Blume–Emery–Griffiths model on the ABC-stacked triangular lattice, with J₁, J₂, J₃, K₁ and D

The infinite ABC-stacked triangular lattice consists of the integer points (x, y, z) with x − y ≡ z mod 3, with metric R² = x² + xy + y² + 4z². Each site has a spin S = 0 or ±1, and H = Σ J SᵢSⱼ + Σ K Sᵢ²Sⱼ² + Σ D Sᵢ², counting each pair once, with couplings labelled by symmetry class.

class | R² | example | pairs per site
1 | 3 | (0,0,0) to (1,1,0) | 3
2 | 5 | (0,0,0) to (1,0,1) | 3
3 | 8 | (0,0,0) to (0,2,1) | 3

Bound the ground-state energy per site, E₀, for (J₁, J₂, J₃, K₁, D) = (5, 4, 1, 5, 1), (5, 3, 1, −4, −4), (10, 6, 1, 8, −2) and (−3, 1, 2, 2, 5).

With spatial averages Q = ⟨S²⟩, C = ⟨SᵢSⱼ⟩ and X = ⟨Sᵢ²Sⱼ²⟩, the energy per site is E = 3J₁C₁ + 3J₂C₂ + 3J₃C₃ + 3K₁X₁ + DQ. An inequality that holds in every state of a small cluster can be averaged over all the cluster's symmetry images. That makes it a linear constraint on these moments in any configuration, periodic or not. Below, a, b, c, … are the values on a cluster's sites, in order, and brackets give the classes of their pairs. Each step adds a constraint that the last optimum violates, and minimizes E again. The steps were picked from a wider search, with the final certificate known.

For (5, 4, 1, 5, 1), E = Q + 15C₁ + 12C₂ + 3C₃ + 15X₁. Term by term, E ≥ −30 at the moments (Q, C₁, C₂, C₃, X₁) = (0, −1, −1, −1, 0).
On the pair a (0,0,0), b (1,1,0) [in class 1], ab + a²b² ≥ 0 in all 3² states, so L₁ = C₁ + X₁ ≥ 0. It was −1 at the last optimum; now linear programming gives E ≥ −15 at (0, −1, −1, −1, 1).
On (0,0,0), (0,2,1) [in class 3], a² + b² + 2ab ≥ 0 in all 3² states, so L₂ = Q + C₃ ≥ 0. It was −1; now E ≥ −14 at (1, −1, −1, −1, 1).
On the tetrahedron a (2,−1,0), b (0,0,0), c (1,1,0), d (1,0,1), add these lines, whose means follow the arrows:
  2d² → 2Q
  ab + ac + bc → 3C₁
  2(ad + bd + cd) → 6C₂
  a²b² + a²c² + b²c² → 3X₁
Over 3⁴ states the least sum is 0, so L₃ = 2Q + 3C₁ + 6C₂ + 3X₁ ≥ 0. It was −4; now E ≥ −6 at (1, −1, −1/3, −1, 1).
On the octahedron a (0,0,0), b (1,1,0), c (−1,2,0), d (1,0,1), e (−1,1,1), f (0,2,1), add:
  a² + b² + c² + d² + e² + f² → 6Q
  2(ab + ac + bc + de + df + ef) → 12C₁
  2(ad + ae + bd + bf + ce + cf) → 12C₂
  2(af + be + cd) → 6C₃
Over 3⁶ states the least sum is 0, so L₄ = Q + 2C₁ + 2C₂ + C₃ ≥ 0. It was −8/3; now E ≥ −4 at (1, 0, −1/3, −1/3, 0).
On (2,−1,0), (0,0,0), (1,1,0) [all pairs in class 1], −a² − b² − c² + a²b² + a²c² + b²c² ≥ −1 in all 3³ states, so L₅ = 1 − 3Q + 3X₁ ≥ 0. It was −2; now E ≥ −4/3 at (1/3, 0, −1/9, −1/9, 0).
The certificate is E + 4/3 = 6L₁ + L₃ + 3L₄ + (4/3)L₅ + 2X₁, in which no term is negative. From above, a search of periodic cells suggests S = −1 where 2x + z ≡ 0 mod 6; S = +1 for 3; otherwise S = 0 (6-site cell). Per cell SᵢSⱼ sums to 0 over 18, −2 over 18 and −2 over 18 pairs, which matches the optimum, so E₀ = −4/3.
Relative to the ordering energy (a uniformly random configuration’s energy minus this one’s), 22/3 + 4/3 = 26/3, the gap went 331%, 158%, 146%, 54%, 31%, 0, and dropping one constraint reopens it to 69% (L₁), 38% (L₃), 54% (L₄) or 31% (L₅). For general couplings the multipliers are (6J₁ − 3J₂ − 6J₃)/2 on L₁, (J₂ − 2J₃)/2 on L₃, 3J₃ on L₄, (J₂ + J₃ − D)/3 on L₅ and 5J₃ + 3K₁ + D − 3J₁ − J₂ on X₁. Varying D alone, the proof holds for −1 ≤ D ≤ 5. Below −1 the structure is beaten by S = −1 where y + 2z ≡ 0 mod 4; S = +1 for 2; otherwise S = 0 (4-site cell), with moments (1/2, −1/6, −1/6, 1/6, 1/6). Above 5 it is beaten by S = 0 everywhere, with moments (0, 0, 0, 0, 0).

For (5, 3, 1, −4, −4), E = −4Q + 15C₁ + 9C₂ + 3C₃ − 12X₁. With L₁ to L₅, E ≥ −28 at (1, −1, 0, 1, 1).
On the sites of L₅, 2a² + 2b² + 2c² + 3ab + 3ac + 3bc − a²b² − a²c² − b²c² ≥ 0 in all 3³ states, so L₆ = 2Q + 3C₁ − X₁ ≥ 0. It was −2; now E ≥ −24 at (1, −1/3, −2/3, 1, 1).
On (0,0,0), (1,1,0), (1,0,1) [ab in class 1; ac, bc in 2], a² + b² + ab + ac + bc − a²b² ≥ 0 in all 3³ states, so L₇ = 2Q + C₁ + 2C₂ − X₁ ≥ 0. It was −2/3; now E ≥ −23 at (1, −1/3, −1/3, 1/3, 1).
The certificate is E + 23 = 3L₄ + (5/2)L₆ + (3/2)L₇ + 15(1 − Q) + 8(1 − X₁). Take S = −1 where y + 2z ≡ 0, 1 mod 4; otherwise S = +1 (4-site cell). Per cell SᵢSⱼ sums to −4 over 12, −4 over 12 and 4 over 12 pairs, which matches the optimum, so E₀ = −23.
Relative to the ordering energy, −8 + 23 = 15, the gap went 33%, 6.7%, 0, and dropping one constraint reopens it to 27% (L₄), 33% (L₆) or 6.7% (L₇). For general couplings the multipliers are 3J₃ on L₄, (2J₁ − J₂ − 2J₃)/2 on L₆, (3J₂ − 6J₃)/2 on L₇, 2J₁ + 2J₂ − 5J₃ − D on (1 − Q) and 4J₃ − J₁ − J₂ − 3K₁ on (1 − X₁). Varying J₂ alone, the proof holds for 2 ≤ J₂ ≤ 8. Below 2 the structure is beaten by S = −1 where x + z ≡ 0 mod 2; otherwise S = +1 (2-site cell), with moments (1, −1/3, 1/3, −1, 1). Above 8 it is beaten by S = −1 where z ≡ 0 mod 2; otherwise S = +1 (2-site cell), with moments (1, 1, −1, −1, 1).

For (10, 6, 1, 8, −2), E = −2Q + 30C₁ + 18C₂ + 3C₃ + 24X₁. With L₁ to L₇, E ≥ −6 at (2/3, −1/3, −2/9, 4/9, 1/3).
On the tetrahedron a (2,−1,0), b (0,0,0), c (1,1,0), d (1,0,1) [ab, ac, bc in 1; ad, bd, cd in 2], a² + b² + c² + 2ab + 2ac + ad + 2bc + bd + cd ≥ 0 in all 3⁴ states, so L₈ = Q + 2C₁ + C₂ ≥ 0. It was −2/9; now E ≥ −9/2 at (1/2, −1/6, −1/6, 1/6, 1/6).
The certificate is E + 9/2 = (63/8)L₁ + (7/8)L₃ + 3L₄ + (9/2)L₅ + (27/4)L₈. Take S = −1 where y + 2z ≡ 0 mod 4; S = +1 for 2; otherwise S = 0 (4-site cell). Per cell SᵢSⱼ sums to −2 over 12, −2 over 12 and 2 over 12 pairs, which matches the optimum, so E₀ = −9/2.
Relative to the ordering energy, 28/3 + 9/2 = 83/6, the gap went 11%, 0, and dropping one constraint reopens it to 8.4% (L₁), 8.4% (L₃), 14% (L₄), 33% (L₅) or 11% (L₈). As C₃ = 1/6 + (7/8)L₁ − (1/8)L₃ + L₄ − (1/6)L₅ − (5/4)L₈, any configuration within ε of E₀ has 1/6 − (5/27)ε ≤ C₃ ≤ 1/6 + (1/3)ε.

For (−3, 1, 2, 2, 5), E = 5Q − 9C₁ + 3C₂ + 6C₃ + 6X₁. With L₁ to L₈, E ≥ −67/6 at (1/3, 1, −11/18, −1/3, 0).
On the sites of L₁, the integer N = a−b has ⟨N⟩ = 0 and ⟨N²⟩ = 2Q − 2C₁, so N(N−1) ≥ 0 gives L₉ = Q − C₁ ≥ 0. It was −2/3; now E ≥ −9 at (1, 1, −1, −1, 2/3).
On the sites of L₁, −ab + a²b² ≥ 0 in all 3² states, so L₁₀ = −C₁ + X₁ ≥ 0. It was −1/3; now E ≥ −7 at (1, 1, −1, −1, 1).
The certificate is E + 7 = 5L₂ + 6L₁₀ + 3(1 − C₁) + 3(1 + C₂) + (1 + C₃). Take S = −1 where z ≡ 0 mod 2; otherwise S = +1 (2-site cell). Per cell SᵢSⱼ sums to 6 over 6, −6 over 6 and −6 over 6 pairs, which matches the optimum, so E₀ = −7.
Relative to the ordering energy, 6 + 7 = 13, the gap went 32%, 15%, 0, and dropping one constraint reopens it to 15% (L₁₀). Dropping just L₂ costs nothing. The simpler choice of S = 0 everywhere has moments (0, 0, 0, 0, 0), so the certificate's nonzero terms are 1 − C₁ = 1, 1 + C₂ = 1 and 1 + C₃ = 1, and it lies 3·1 + 3·1 + 1 = 7 above the lower bound.

The searches whose results were kept took 0.2 s, with candidate clusters and inequalities already listed.